Two qubits with ZZ coupling, and two modes with anisotropic and bond coupling

With Pauli matrices X, Y, Z and untruncated oscillators a and b, in units of a's quantum,
H = 0.25(Z₁ + Z₂) + Z₁Z₂ + a†a + 0.5b†b + [(0.3(X₁ + X₂) − 0.15i(Y₁ + Y₂))a† + h.c.] + 0.5Z₁Z₂(b + b†).
Bound the ground energy E from below, by sums of squares and by constraints on the ground state's moments.

Bounds are rounded outwards (lower ones down, upper ones up). Gaps and percentages come from the printed numbers, unless stated otherwise.

H is real and commutes with Z₁Z₂(−1)^(a†a) and the relabelling (2 → 1, 1 → 2). A Ritz state with up to 12 quanta gives E ≤ −1.60527436, which is S ≈ 0.605 below the uncoupled level at −1.000. Dropping the squares A†A with A = 0.3(X₁ + X₂) − 0.15i(Y₁ + Y₂) + a and 0.5A†A with A = Z₁Z₂ + b leaves −0.725 + 0.16(Z₁ + Z₂) − 0.18X₁X₂ − 0.045Y₁Y₂ + Z₁Z₂, so E ≥ −1.9500, a gap of 0.57 S.

Any other squares A†A may be dropped too, if what remains acts on the qubits alone. Letting A combine a, a†, b, b† and qubit operators of the same symmetry gives −1.6886, closing 76% of that gap. Further terms in A, the best pair first, with the runners-up in brackets:
Z₁Z₂a and Z₁Z₂a†: −1.6737, 80% closed (in their place, the pair with Y₁Y₂a would reach about −1.6768 and that with X₁X₂a −1.6853).

Pruned and rounded, such a certificate is H = R + Σ Qᵢⱼvᵢ†vⱼ, with Q positive semidefinite and given by its lower triangle:
v = (X₁ + X₂, i(Y₁ + Y₂), X₁Z₂ + Z₁X₂, i(Y₁Z₂ + Z₁Y₂), a, a†, Z₁Z₂a, Z₁Z₂a†),
Q = [0.125; −0.004, 0.082; 0, −0.079, 0.082; −0.118, 0, −0.004, 0.125; 0.104, −0.053, 0.022, −0.046, 0.473; 0.046, 0.022, −0.022, −0.046, 0, 0.027; −0.046, 0.022, −0.053, 0.104, 0.026, 0, 0.473; −0.046, −0.022, 0.022, 0.046, 0, −0.026, 0, 0.027].
v = (Z₁Z₂, b),
Q = [0.502; 0.5, 0.5].
Expanding reproduces H's terms with oscillators, here up to adjoints and relabelling:
X₁a: 0.104 + 0.046 + 0.104 + 0.046 = 0.3
iY₁a: 0.053 + 0.022 + 0.053 + 0.022 = 0.15
Z₁Z₂b: 0.5
a†a: 0.473 + 0.027 + 0.473 + 0.027 = 1
b†b: 0.5
X₁Z₂a: 0.022 − 0.022 + 0.022 − 0.022 = 0
iY₁Z₂a: 0.046 − 0.046 + 0.046 − 0.046 = 0
Z₁Z₂a†a: 2·0.026 − 2·0.026 = 0
What remains is R = −1.384 + 0.234(Z₁ + Z₂) − 0.184X₁X₂ + 0.144Y₁Y₂ + 0.264Z₁Z₂, whose lowest eigenvalue gives E ≥ −1.692. This short version closes 75% of the first gap.

Allowing every A that is linear in the oscillators is the same as minimizing ⟨H⟩ over moments of degree 2 with all ⟨A†A⟩ ≥ 0, and gives −1.60556. An eigenstate also has ⟨[H, O]⟩ = 0, which that optimum violates. Of the most violated cases, these four gain most, with shares from unrounded bounds:
[H, X₁a] = −0.3 − 0.15Z₁ − 0.3X₁X₂ + 0.15iX₁Y₂ − X₁a + 0.5iY₁a + 2iY₁Z₂a + 0.3(Z₁a² − Z₁a†a) + i(Y₁Z₂ab + Y₁Z₂b†a) has the mean 0.0026. Imposed alone, it closes under 1% of what is left.
[H, Z₁b] = −0.5Z₂ − 0.5Z₁b − 0.3(X₁ab − X₁a†b) − 0.6i(Y₁ab + Y₁a†b) has the mean 3.3e-4. Imposed alone, it closes under 1% of what is left.
[H, X₁Z₂a] = −0.3Z₂ + 0.15(X₁X₂ − Z₁Z₂) − 0.3iX₁Y₂ + 2iY₁a − X₁Z₂a + 0.5iY₁Z₂a + i(Y₁ab + Y₁b†a) − 0.3(X₁X₂a² − X₁X₂a†a − Z₁Z₂a² + Z₁Z₂a†a) − 0.6i(X₁Y₂a² + X₁Y₂a†a) has the mean −0.0020. Imposed alone, it closes under 1% of what is left.
[H, iX₁Y₂b] = −0.5iY₁X₂ + 0.5(X₁X₂b − Y₁Y₂b) − 0.5iX₁Y₂b − 0.6(X₁Z₂ab + X₁Z₂a†b) + 0.3i(Z₁Y₂ab − Z₁Y₂a†b) has the mean −4.1e-4. Imposed alone, it closes under 1% of what is left.
A ground state has ⟨O†[H, O]⟩ ≥ 0 as well, since O cannot lower its energy. The cases that limit the fourth moments are
O = a²: ⟨0.6(X₁a†²a + X₂a†²a) − 0.3i(Y₁a†²a + Y₂a†²a) + 2a†²a²⟩ ≤ 0.
O = ab: ⟨0.3(X₁a†b†b + X₂a†b†b) − 0.15i(Y₁a†b†b + Y₂a†b†b) + 0.5Z₁Z₂a†b†a + 1.5a†b†ab⟩ ≤ 0.
O = b²: ⟨Z₁Z₂b†²b + b†²b²⟩ ≤ 0.

In the table O runs over the products whose commutator fits the degree, and ⟨Oᵢ†[H, Oⱼ]⟩ is a positive matrix.
constraints | moments | lower bound | gap/S | time
degree 2: squares | 44 | −1.60556 | 4.7e-4 | 10 ms
and [H, O] | 44 | −1.60545 | 2.9e-4 | 20 ms
and O†[H, O] | 44 | −1.60545 | 2.9e-4 | 30 ms
degree 4: squares alone | 189 | −1.60556 | 4.7e-4 | 0.1 s
and O†[H, O] for O = a², ab, b² | 189 | −1.605287 | 2.1e-5 | 0.1 s
and [H, O] | 189 | −1.6052815 | 1.2e-5 | 0.2 s
and O†[H, O] | 189 | −1.60527506* | 1.2e-6 | 0.5 s
*Proved, but the solver was too inaccurate to tell whether these constraints give more.
Squares of degree 4 alone gain nothing, as their quartic terms cannot cancel. The solver's residuals are bounded with the ground state's ‖aᵏψ‖ ≤ 0.9ᵏ and ‖bᵏψ‖ ≤ 1, which follow from taking those powers for O. Maximizing ⟨H⟩ under the last row's constraints gives E ≤ −1.6052737 with no trial state.

With ⟨H⟩ held below the Ritz bound, the sixth row encloses these moments of the equal mixture of ground states:
moment | first row's optimum (uncertified) | proved
⟨Z₁⟩ | −0.021 | [−0.0212, −0.0210]
⟨Z₁Z₂⟩ | −0.948 | [−0.9486, −0.9484]
⟨X₁a⟩ | −0.148 | [−0.1469, −0.1468]
⟨iY₁a⟩ | −0.066 | [−0.0665, −0.0664]
⟨Z₁Z₂b⟩ | −0.911 | [−0.9111, −0.9110]
⟨a²⟩ | 0.069 | [0.0681, 0.0682]
⟨a†a⟩ | 0.031 | [0.0302, 0.0304]
⟨b†b⟩ | 0.900 | [0.9011, 0.9013]